A moment hierarchy for spins 1 on a polyhedron of 6 triangles, 6 quadrilaterals and 6 pentagons

All 20 sites have spin s = 1. H = Σ J Sᵢ·Sⱼ over 36 bonds:
J = 1 on the path 1–2–…–20, 1–4, 1–9, 2–8, 3–7, 4–11, 4–12, 5–12, 6–17, 7–16, 7–17, 9–14, 9–15, 10–14, 12–20, 13–19, 14–18, 17–20
It has 3.5×10⁹ states and 12 site symmetries. Enclose its ground-state energy E₀.

Bounds are rounded outwards (lower ones down, upper ones up). Gaps and percentages come from the printed bounds.

Luttinger–Tisza. As a matrix, J + diag(μ) ⪰ 0 for μ = 2.8 on {1,3,8,13,18,20}, 2.96 on {2,19}, 3.25 on {4,7,9,12,14,17} and 1.85 on {5,6,10,11,15,16}. Then H + ½Σ μSᵢ² is a sum of squares, and E₀ ≥ −½Σ μ s(s+1) = −½(6×2.8×2 + 2×2.96×2 + 6×3.25×2 + 6×1.85×2) ≥ −53.320. With s² instead, unentangled states have ⟨H⟩ ≥ −26.660.

Or split H into solvable pieces and their symmetry images, and add up the minima. S(A) sums the spins on the sites A:
  S₁·S(2,4,9) ≥ −1×(3 + 1) = −4 [6 images]
  0.5 S₅·S(4,6,12) ≥ −0.5×1×(3 + 1) = −2 [6 images]
  0.25 S(4,5,12)² ≥ 0; likewise S(4,11,12)², S(6,7,17)², S(7,16,17)², S(9,10,14)² and S(9,14,15)²
Pairs in several pieces get their full J: 2×0.5 = 1 on 4–5, 4–12, 5–6 (and pairs equivalent by symmetry). Subtract the squares' s(s+1) terms, 4.5×2 = 9. So E₀ ≥ −6×4 − 6×2 − 9 = −45. Luttinger–Tisza's optimum would make S₁·S(2,4,9) ≈ −5.6, below its minimum.

Singlets on 1–2, 3–4, 5–6, 7–8, 9–15, 10–11, 12–20, 13–19, 14–18, 16–17 give E₀ ≤ −10×2 = −20.

Matrix-product states of spin 0 keeping 10, 30, 100 and 300 multiplets (28 s) certify E₀ ≤ −32.821, −34.059, −34.488 and −34.562. From below, minimize ⟨H⟩ over moments that obey ⟨O†O⟩ ≥ 0 for O in a growing span of operators, and two commutator conditions that any ground state meets. Quadratics are Sᵢ·Sⱼ, Sᵢ×Sⱼ and the symmetric traceless tensors SᵢᵃSⱼᵇ (also with i = j). Gaps are relative to the best trial energy, −34.562:
  the identity and the 20 spins, which is Luttinger–Tisza with the best μ (26 moments, <0.1 s): E₀ ≥ −53.252, gap 54%
  + quadratics on the 36 bonds (279 moments, 0.2 s): E₀ ≥ −36.883, gap 6.7%
  + quadratics on 105 pairs within distance 2 (1180 moments, 2 s): E₀ ≥ −36.320, gap 5.1%
  + quadratics on all 190 pairs (1687 moments, 10 s): E₀ ≥ −36.086, gap 4.4%
  + ⟨[H, Sᵢ·Sⱼ×Sₖ]⟩ = 0 (1687 moments, 9 s): E₀ ≥ −36.023, gap 4.2%
  + ⟨[O†, [H, O]]⟩ ≥ 0 (1687 moments, 23 s): E₀ ≥ −35.796, gap 3.6%
So −1.7898 ≤ E₀/20 ≤ −1.7281. Entanglement gains at least −26.66 + 34.562 = 7.902, and the enclosure's width, 1.234, is 16% of that.

The quadratics gain 17.166 in reaching −36.086. That bound falls to −37.505 (8% of the gain lost) without Sᵢ·Sⱼ, falls to −43.743 (45% of the gain lost) without Sᵢ×Sⱼ and falls to −36.127 (under 1% of the gain lost) without the tensors.

Uncertified mean ⟨Sᵢ·Sⱼ⟩ in the last relaxation (trial state in brackets), for 73 of the 190 pairs:
  distance 1: −1.290 (−1.276) on 6 pairs like 1–2, −1.172 (−1.187) on 12 pairs like 1–4, −0.667 (−0.449) on 12 pairs like 4–5, −0.420 (−0.716) on 3 pairs like 4–12, −1.573 (−1.711) on 3 pairs like 5–6
  distance 2: 0.898 (0.903) on 6 pairs like 1–3, 0.189 (0.128) on 12 pairs like 1–5
  distance 3: −0.155 (−0.134) on 12 pairs like 1–6
  distance 4: 0.651 (0.717) on 6 pairs like 1–17
  distance 5: −0.514 (−0.643) on 2–19
The pieces' gap of 30% arises as the trial state's unrounded correlations give S₁·S(2,4,9) ≈ −3.65 against −4, 0.5 S₅·S(4,6,12) ≈ −1.30 against −2 and 0.25 S(4,5,12)² ≈ 0.69 against 0.

With ⟨H⟩ at most the trial energy, quadratics and commutators certify that in any ground state ⟨Sᵢ·Sⱼ⟩, averaged over the 12 pairs like 4–5, is in [−1.12, −0.238], out of [−2, 1]. Likewise S(S+1) ≤ 12.1, so the total spin is at most 3.